Two-electron density-matrix bounds for 1H-tetrazole (CH₂N₄), (12e, 11o)

The model geometry is planar Cs, with these bond lengths in Å: C–N1 1.30; C–N4 1.35; N1–N2 1.33; N2–N3 1.26; N3–N4 1.34; C–H1 1.07; N4–H2 1.01. Angles: N1–C–N4 108°, N3–N4–C 107°, H1–C–N4 125°, H2–N4–C 131°. H is the Coulomb Hamiltonian of 12 electrons in the 11 natural orbitals of a ¹A′ CASSCF/cc-pVDZ solution, with 12 inner orbitals (12 a′) kept full. This finite model is defined by its integrals in double precision, and its lower bounds say nothing about the continuum.

Orbitals (Cs labels; main atomic weights):
1 (a′): σ(C–N, C–H, N–H); C 2s 20%, N4 2p 18%, C 2p 18%
2 (a′): σ(C–H1, N4–H2); H1 1s 20%, N4 2p 20%, C 2p 19%
3 (a′): σ(C–N4); N4 2p 50%, C 2p 30%
4 (a″): π(N3–N4, C–N4); N4 2p 60%, C 2p 18%
5 (a″): π(C–N1, N1–N2); N1 2p 56%, N2 2p 16%
6 (a″): π(N2–N3); N3 2p 39%, N2 2p 36%
7 (a″): π*(N2–N3, N3–N4); N3 2p 41%, N2 2p 35%
8 (a″): π*(C–N, N–N); C 2p 43%, N1 2p 38%
9 (a′): σ*(C–N4, C–H1); C 2s 27%, C 2p 22%, N4 2p 18%
10 (a′): σ*(N4–H2); H2 1s 54%, N4 2p 23%
11 (a′): σ*(C–H1); H1 1s 42%, C 2p 38%

The determinant Φ with occupations |22222200000⟩ lies at −256.7766 hartree. E is H's lowest singlet eigenvalue, in millihartree (mEh) from there, and −E will be called the correlation energy. How closely does each positivity condition bound E, and what does it forbid?

Energy bounds are rounded outwards (lower ones down, upper ones up). The gaps and percentages that follow come from the printed numbers, and are rounded down where marked ≥.

⟨H⟩ is linear in the one- and two-electron density matrices (the moments), so its minimum under conditions that every state obeys is a lower bound, here certified in interval arithmetic. The minimizing moments are called the optimum. With annihilators a, occupations n = a†a and their total N, ⟨B†B⟩ ≥ 0 for any linear combination B of monomials aa (D), a†a† (Q) or a†a (G). For aaa (T1) or a†aa (T2), the three-electron terms cancel in ⟨B†B + BB†⟩ ≥ 0. The moments are spin-invariant, and obey the sum rules ⟨X(N − 12)⟩ = ⟨XS_z⟩ = 0 for X = 1 or a†a. So the 12 electrons form 21 singlet and 45 triplet pairs, and the 10 holes 15 and 30. The 1,957 distinct moments fill blocks of these sizes.
operators | A′ | A″
D, Q, spin 0 | 36 | 30
D, Q, spin 1 | 25 | 30
G, spin 0 | 61 | 60
G, spin 1 | 61 | 60
T1, spin 1/2 | 220 | 220
T1, spin 3/2 | 80 | 85
T2, spin 1/2 | 666 | 665
T2, spin 3/2 | 300 | 305

H couples Φ by V = 124 mEh to a function with occupations |22222020000⟩ that lies Δ = 715 above it, so those two alone reach about Δ/2 − √(V² + Δ²/4) = −21. Full CI (30,592 ¹A′ functions) gives a state Ψ with the leading weights |22222200000⟩ 0.905, |22222020000⟩ 0.021, |22220202000⟩ 0.012, |22221111000⟩ 0.0071, |22212111000⟩ 0.0024, |22202220000⟩ 0.0019 and occupations 1.984, 1.981, 1.977, 1.975, 1.955, 1.931, 0.079, 0.060, 0.023, 0.019, 0.016. Ψ proves E ≤ −138.935 and is numerically exact, so a lower bound's gap to that is its own slack. Among cheaper upper bounds, CISD (256 functions) gives −128.8, CISDT (1,756 functions) gives −130.3 and CISDTQ (6,814 functions) gives −138.59.

In the ladder, Pauli caps each spin orbital at one electron. An eigenvalue is the least value of a condition's mean square over B with coefficients of norm 1, and the last column has those below −10⁻⁵ of the next two conditions, at each optimum.
conditions | E ≥ | gap | gap over −E | seconds | eigenvalues
D | −10134 | 9995.065 | 7194% | 4.4 | Q −5.0, G −30
D+Pauli | −7550 | 7411.065 | 5334% | 4.7 | Q −1.0, G −9.8
DQ | −1769 | 1630.065 | 1173% | 5.2 | G −3.9, T1 −0.50
DG | −180.2 | 41.265 | 30% | 7.4 | Q −0.053, T1 −0.055
DQG | −161.5 | 22.565 | 16% | 7.5 | T1 −0.013, T2 −0.020
DQG+T1 | −146.70 | 7.765 | 5.6% | 19 | T2 −0.0050
DQG+T2 | −139.649 | 0.714 | 0.51% | 243 | T1 −0.00026
DQG+T1+T2 | −139.607 | 0.672 | 0.48% | 239 | –

D alone lets orbital 2 [σ(C–H1, N4–H2)] hold 5.44 electrons, and Pauli closes 26% of the D gap.

The D+Pauli optimum violates Q, for example on orbital 5 [π(C–N1, N1–N2)]. For B = a†₅↑a†₅↓, B†B = (1−n₅↑)(1−n₅↓) = 1 − n₅↑ − n₅↓ + n₅↑n₅↓ has the mean 0.015 in Ψ, but −0.913 in that optimum. In all, Q closes 78% of the D+Pauli gap. Imposing this inequality alone gives E ≥ −7511, or 0.7% of the gain from Q.

The DQ optimum violates G, for example on orbitals 2 [σ(C–H1, N4–H2)] and 3 [σ(C–N4)]. For B = a†₃↑a₂↑, B†B = n₂↑(1−n₃↑) = n₂↑ − n₂↑n₃↑ has the mean 0.011 in Ψ, but −0.793 in that optimum. In all, G closes 99% of the DQ gap. Imposing this inequality alone gives E ≥ −1764, or 0.3% of the gain from G. All of G on these 2 orbitals gives E ≥ −1762, or 0.4% of that gain.

The DG optimum violates Q, for example on orbitals 5 [π(C–N1, N1–N2)], 6 [π(N2–N3)] and 7 [π*(N2–N3, N3–N4)]. Take B₁ = a†₇↑a†₇↓, B₂ = a†₆↑a†₆↓ and B₃ = a†₅↑a†₅↓.
rounded mean of | Ψ | DG
B₁†B₁ = (1−n₇↑)(1−n₇↓) = 1 − n₇↑ − n₇↓ + n₇↑n₇↓ | 0.951 | 0.941
B₂†B₂ = (1−n₆↑)(1−n₆↓) = 1 − n₆↑ − n₆↓ + n₆↑n₆↓ | 0.025 | 0.034
B₃†B₃ = (1−n₅↑)(1−n₅↓) = 1 − n₅↑ − n₅↓ + n₅↑n₅↓ | 0.015 | 0.028
B₁†B₂ = a₇↓a₇↑a†₆↑a†₆↓ = a†₆↑a†₆↓a₇↓a₇↑ | −0.146 | −0.168
B₁†B₃ = a₇↓a₇↑a†₅↑a†₅↓ = a†₅↑a†₅↓a₇↓a₇↑ | −0.040 | −0.087
B₂†B₃ = a₆↓a₆↑a†₅↑a†₅↓ = a†₅↑a†₅↓a₆↓a₆↑ | 0.011 | −0.007
For B = B₁ + 4B₂ + 3B₃, the last column gives ⟨B†B⟩ = 0.941 + 16×0.034 + 9×0.028 − 8×0.168 − 6×0.087 − 24×0.007 = −0.297, against 0.342 in Ψ. In all, Q closes 45% of the DG gap. Imposing this 3×3 block alone gives E ≥ −180.0, or 1.1% of the gain from Q. All of Q on these 3 orbitals gives E ≥ −179.9, or 1.6% of that gain.

The DQG optimum violates T1, for example on orbitals 5 [π(C–N1, N1–N2)], 6 [π(N2–N3)], 7 [π*(N2–N3, N3–N4)] and 8 [π*(C–N, N–N)]. Take B₁ = a₇↑a₆↑a₅↓ and B₂ = a₈↑a₆↑a₅↓ (braces are anticommutators).
rounded mean of | Ψ | DQG
{B₁†, B₁} = n₅↓n₆↑n₇↑ + (1−n₅↓)(1−n₆↑)(1−n₇↑) = 1 − n₅↓ − n₆↑ − n₇↑ + n₅↓n₆↑ + n₅↓n₇↑ + n₆↑n₇↑ | 0.0110 | 0.0076
{B₂†, B₂} = n₅↓n₆↑n₈↑ + (1−n₅↓)(1−n₆↑)(1−n₈↑) | 0.0077 | 0.0029
{B₁†, B₂} = [n₅↓n₆↑ − (1−n₅↓)(1−n₆↑)]a†₇↑a₈↑ = −(1 − n₅↓ − n₆↑)a†₇↑a₈↑ | 0.0059 | 0.0076
In the last column the cross term's size exceeds the Cauchy–Schwarz limit √(0.0076×0.0029) = 0.0047. For B = B₁ − B₂, ⟨B†B + BB†⟩ = 0.0076 + 0.0029 − 2×0.0076 = −0.0047, against 0.0069 in Ψ. In all, T1 closes 66% of the DQG gap. Imposing this 2×2 block alone gains next to nothing. All of T1 on these 4 orbitals gives E ≥ −160.5, or 6.8% of the gain from T1.

The DQG optimum violates T2, for example on orbitals 5 [π(C–N1, N1–N2)], 7 [π*(N2–N3, N3–N4)] and 8 [π*(C–N, N–N)]. Take B₁ = a†₅↓a₈↑a₅↑ and B₂ = a†₅↓a₇↑a₅↑.
rounded mean of | Ψ | DQG
{B₁†, B₁} = n₅↑(1−n₅↓)n₈↑ + (1−n₅↑)n₅↓(1−n₈↑) = n₅↓ − n₅↑n₅↓ + n₅↑n₈↑ − n₅↓n₈↑ | 0.0060 | 0.0036
{B₂†, B₂} = n₅↑(1−n₅↓)n₇↑ + (1−n₅↑)n₅↓(1−n₇↑) | 0.0031 | −0.0006
{B₁†, B₂} = [n₅↑(1−n₅↓) − (1−n₅↑)n₅↓]a†₈↑a₇↑ = (n₅↑ − n₅↓)a†₈↑a₇↑ | −0.0025 | −0.0041
The last column's −0.0006 for B₂ is already impossible, and the cross term makes it worse. For B = B₁ + B₂, ⟨B†B + BB†⟩ = 0.0036 − 0.0006 − 2×0.0041 = −0.0052, against 0.0041 in Ψ. In all, T2 closes 97% of the DQG gap. Imposing this 2×2 block alone gives E ≥ −161.3, or 0.9% of the gain from T2. All of T2 on these 3 orbitals gives E ≥ −161.2, or 1.4% of that gain.

The DQG+T1 optimum violates T2, for example on orbitals 4 [π(N3–N4, C–N4)], 5 [π(C–N1, N1–N2)], 7 [π*(N2–N3, N3–N4)] and 8 [π*(C–N, N–N)]. Take B₁ = a†₄↓a₇↑a₅↑, B₂ = a†₅↓a₈↑a₅↑ and B₃ = a†₅↓a₇↑a₅↑.
rounded mean of | Ψ | DQG+T1
{B₁†, B₁} = (1−n₄↓)n₅↑n₇↑ + n₄↓(1−n₅↑)(1−n₇↑) = n₄↓ − n₄↓n₅↑ − n₄↓n₇↑ + n₅↑n₇↑ | 0.01893 | 0.01837
{B₂†, B₂} = n₅↑(1−n₅↓)n₈↑ + (1−n₅↑)n₅↓(1−n₈↑) | 0.00603 | 0.00520
{B₃†, B₃} = n₅↑(1−n₅↓)n₇↑ + (1−n₅↑)n₅↓(1−n₇↑) | 0.00313 | 0.00219
{B₁†, B₂} = −[n₅↑ + (1−n₅↑)]a†₅↓a†₇↑a₈↑a₄↓ = −a†₅↓a†₇↑a₈↑a₄↓ | −0.00114 | −0.00132
{B₁†, B₃} = −[n₅↑n₇↑ − (1−n₅↑)(1−n₇↑)]a†₅↓a₄↓ = (1 − n₅↑ − n₇↑)a†₅↓a₄↓ | −0.00307 | −0.00344
{B₂†, B₃} = [n₅↑(1−n₅↓) − (1−n₅↑)n₅↓]a†₈↑a₇↑ = (n₅↑ − n₅↓)a†₈↑a₇↑ | −0.00253 | −0.00270
For B = B₁ + 2B₂ + 4B₃, the last column gives ⟨B†B + BB†⟩ = 0.01837 + 4×0.00520 + 16×0.00219 − 4×0.00132 − 8×0.00344 − 16×0.00270 = −0.00179, against 0.02353 in Ψ. In all, T2 closes 91% of the DQG+T1 gap. Imposing this 3×3 block alone gains next to nothing. All of T2 on these 4 orbitals gives E ≥ −146.67, or 0.4% of the gain from T2.

The optima's moments, here and above, are uncertified. In this selection, n with no arrow counts both spins, and S is an orbital's spin.
rounded mean of | Ψ | DQG+T1+T2 | DQG+T1 | DQG | DQ
n₁ | 1.984 | 1.984 | 1.983 | 1.980 | 1.040
n₂ | 1.981 | 1.981 | 1.979 | 1.977 | 1.009
n₃ | 1.977 | 1.977 | 1.974 | 1.975 | 1.031
n₄ | 1.975 | 1.974 | 1.972 | 1.966 | 1.289
n₅ | 1.955 | 1.954 | 1.952 | 1.939 | 1.173
n₆ | 1.931 | 1.930 | 1.926 | 1.919 | 1.491
n₇ | 0.079 | 0.080 | 0.085 | 0.096 | 1.004
n₈ | 0.060 | 0.061 | 0.066 | 0.077 | 0.999
n₉ | 0.023 | 0.023 | 0.026 | 0.026 | 0.985
n₁₀ | 0.019 | 0.019 | 0.021 | 0.023 | 0.993
n₁₁ | 0.016 | 0.016 | 0.017 | 0.021 | 0.985
a†₇↑a†₇↓a₆↓a₆↑ | −0.146 | −0.146 | −0.147 | −0.156 | −0.040
a†₈↑a†₈↓a₅↓a₅↑ | −0.113 | −0.114 | −0.117 | −0.141 | −0.052
a†₇↑a†₇↓a₄↓a₄↑ | −0.044 | −0.044 | −0.048 | −0.042 | 0.033
S₆·S₈ | −0.006 | −0.006 | −0.005 | −0.007 | 0.065
S₅·S₇ | −0.006 | −0.006 | −0.006 | −0.008 | −0.013

So −139.607 ≤ E ≤ −138.935. CISD provably holds at least 128.8/161.5 ≥ 79.7% of the correlation energy by DQG, and 128.8/139.607 ≥ 92.2% by DQG+T1+T2.